Finite-size gap criteria for a 4-state chain with a matrix-product ground state

On an infinite chain with the states |0⟩, |1⟩, |2⟩, |3⟩, Ω has amplitudes ⋯A(s₁)A(s₂)⋯, where
A(0) = [[1,0], [−1,−1]]
A(1) = [[1,1], [1,1]]
A(2) = [[1,1], [1,0]]
A(3) = [[1,1], [−1,−1]]
In H = Σhᵢ, each h projects 2 adjacent sites on the kernel of their density matrix in Ω. Bound the bulk gap Δ.

All bounds are rounded outwards (lower ones down, upper ones up). The percentage width comes from the printed bounds, as does the percentage after “at least”, which is rounded down.

The entries of A(s₁)A(s₂) give the 2-site states that occur in Ω:
(1,1): |00⟩ + |01⟩ + |02⟩ + |03⟩ + 2|11⟩ + 2|12⟩ + 2|21⟩ + 2|22⟩ + 2|31⟩ + 2|32⟩
(1,2): |01⟩ + |02⟩ + |03⟩ − |10⟩ + 2|11⟩ + |12⟩ − |20⟩ + 2|21⟩ + |22⟩ − |30⟩ + 2|31⟩ + |32⟩
(2,1): −2|01⟩ − 2|02⟩ + 2|11⟩ + 2|12⟩ + |20⟩ + |21⟩ + |22⟩ + |23⟩ − 2|31⟩ − 2|32⟩
(2,2): |00⟩ − 2|01⟩ − |02⟩ − |10⟩ + 2|11⟩ + |12⟩ + |21⟩ + |22⟩ + |23⟩ + |30⟩ − 2|31⟩ − |32⟩
They span 4 of 16 dimensions. Products of length 1 span all 2×2 matrices and 2 sites have exactly 4 zero-energy states. So on any longer stretch those differ only by their end indices, and Ω is the infinite chain's only one. The range of h is the orthogonal complement, spanned by these vectors:
|13⟩
|33⟩
|00⟩ + |01⟩ − |32⟩; |00⟩ − |03⟩ − |30⟩; |01⟩ + |03⟩ − |31⟩; |10⟩ + |11⟩ − |12⟩; |10⟩ − |20⟩ + |23⟩; |12⟩ − |20⟩ − |21⟩; |00⟩ − |02⟩ − |22⟩ + |23⟩ + |31⟩; |00⟩ + |03⟩ − |21⟩ + |23⟩ − |30⟩; |01⟩ − |03⟩ + |11⟩ − |21⟩ + |23⟩; |02⟩ − |03⟩ + |11⟩ + |20⟩ − |22⟩

H² is H plus anticommutators, and only those of overlapping terms can be negative. Projectors obey {h₁,h₂} ≥ −c(h₁ + h₂), where c² is the largest eigenvalue x < 1 of h₁h₂. Its distinct blocks with such an x above 0:
On the 62 states connected to |000⟩ h₁ and h₂ have ranks 46 and 46; (20449x − 6075)⁴(x − 1)³⁴ = 0; x = 0.2971
So c ≤ 0.546: H² ≥ (1 − 2c)H has coefficient −0.092 and fails.

Finite-size criteria. Let εₘ be the least nonzero level of m consecutive terms. Here ε₄ ≥ 0.3241, so for weights wⱼ the translates of (Σwⱼhⱼ)² sum to at least ε₄(Σwⱼ)²H/4, by Cauchy–Schwarz. That sum counts the products of terms n apart with weight qₙ = Σwⱼwⱼ₊ₙ. Compared with q₁H², it lacks only products of commuting terms, which are ≥ 0, and h² = h bounds its excess.
Knabe's flat weights: w = (1, 1, 1, 1), q = (4, 3, 2, 1), so 3H² + H ≥ (4²/4)·0.3241H, and Δ ≥ 0.0988.
Gosset and Mozgunov's j(m + 1 − j): w = (2, 3, 3, 2), q = (26, 21, 12, 4), so 21H² + 5H ≥ (10²/4)·0.3241H, and Δ ≥ 0.147.

The transfer map E(X) = ΣA(s)XA(s)ᵀ is [[4,3,3,3], [0,−1,1,0], [0,1,−1,0], [4,3,3,3]] on X₁₁,X₁₂,X₂₁,X₂₂. From (x + 2)x²(x − 7) = 0 its top eigenvalue is λ = 7, with left eigenvector L = [[4,3], [3,3]] and right R = diag(1, 1). The next in modulus is −2, so the correlation length is 0.798.

One site has density matrix [[4,−5,−2,1], [−5,26,20,2], [−2,20,17,2], [1,2,2,2]]/49. A single mode Σₓe^(ikx)(Oₓ − ⟨O⟩)Ω is orthogonal to Ω, so Δ is at most its energy f/S, where f and S are the Fourier sums over all x of ⟨O₀†HOₓ⟩ and of the connected Cₓ = ⟨O₀†Oₓ⟩. Cₓ and S come from unrounded values. The 9 best distinct bounds from the |s⟩⟨t|, with k the best multiple of π/2 or π/3 for each O:
O | ⟨O⟩ | C₀, C₁, C₂ | f | k | S | Δ ≤
|0⟩⟨0| | 4/49 | 180/2401, 33/2401, 0 | 100/1001 + (820/49049) cos k | 0 | 246/2401 | 140/123
|0⟩⟨1| | −5/49 | 0.520, 10/2401, 3/343 | 510/1001 + 0.07095 cos k | π | 0.5364 | 0.818
|0⟩⟨2| | −2/49 | 829/2401, −32/2401, 3/343 | 30/91 + (276/7007) cos k | π | 0.3964 | 0.733
|0⟩⟨3| | 1/49 | 97/2401, −8/2401, 1/2401 | 54/1001 − 0.00375 cos k | π | 0.0482 | 1.20
|1⟩⟨0| | −5/49 | 171/2401, 10/2401, 3/343 | 626/7007 + 0.0112 cos k | π | 0.0874 | 0.895
|1⟩⟨3| | 2/49 | 94/2401, −4/2401, 0 | 334/7007 + 0.00294 cos k | π | 102/2401 | 1.06
|2⟩⟨0| | −2/49 | 192/2401, −32/2401, 3/343 | 8/77 − (8/4459) cos k | π | 0.131 | 0.807
|3⟩⟨1| | 2/49 | 0.529, −4/2401, 0 | 0.740 + 0.0881 cos k | π | 0.532 | 1.23
|3⟩⟨2| | 2/49 | 829/2401, −4/2401, 0 | 0.495 + 0.0475 cos k | π | 837/2401 | 1.29
Optimizing a plane wave of one tensor B that replaces the A's on 1, 2, 3, 4 sites (12, 48, 192, 768 parameters, 3 s) gives Δ ≤ 0.259145, 0.259145, 0.259145, 0.259145 at k = π.

The lower bounds from each length follow. A semidefinite program also finds a γ for which H² − γH splits into positive m-term pieces and positive distant products, so Δ ≥ γ.
m | largest matrix | εₘ ≥ | Knabe | Gosset–Mozgunov | unknowns in the program | γ | seconds
2 | 62 | 0.4549 | none | none | 57 | 0.259144 | 0.07
3 | 254 | 0.3645 | 0.0467 | 0.0895 | – | not run | 0.03
4 | 1022 | 0.3241 | 0.0988 | 0.147 | – | not run | 0.9

So 0.259144 ≤ Δ ≤ 0.259145, a width of under 0.001% of the upper bound. The level ε₄ exceeds Δ by at least 25%.

Multiplying A(0) by t and rebuilding h gives these brackets, from γ on 2 terms and B on 3 sites:
t | correlation length | Δ
1/3 | 0.562 | 0.483 to 0.535
1/2 | 0.599 | 0.448 to 0.457
1 | 0.798 | 0.259 to 0.260
2 | 1.62 | 0.0678 to 0.0768
3 | 3.03 | 0 to 0.0235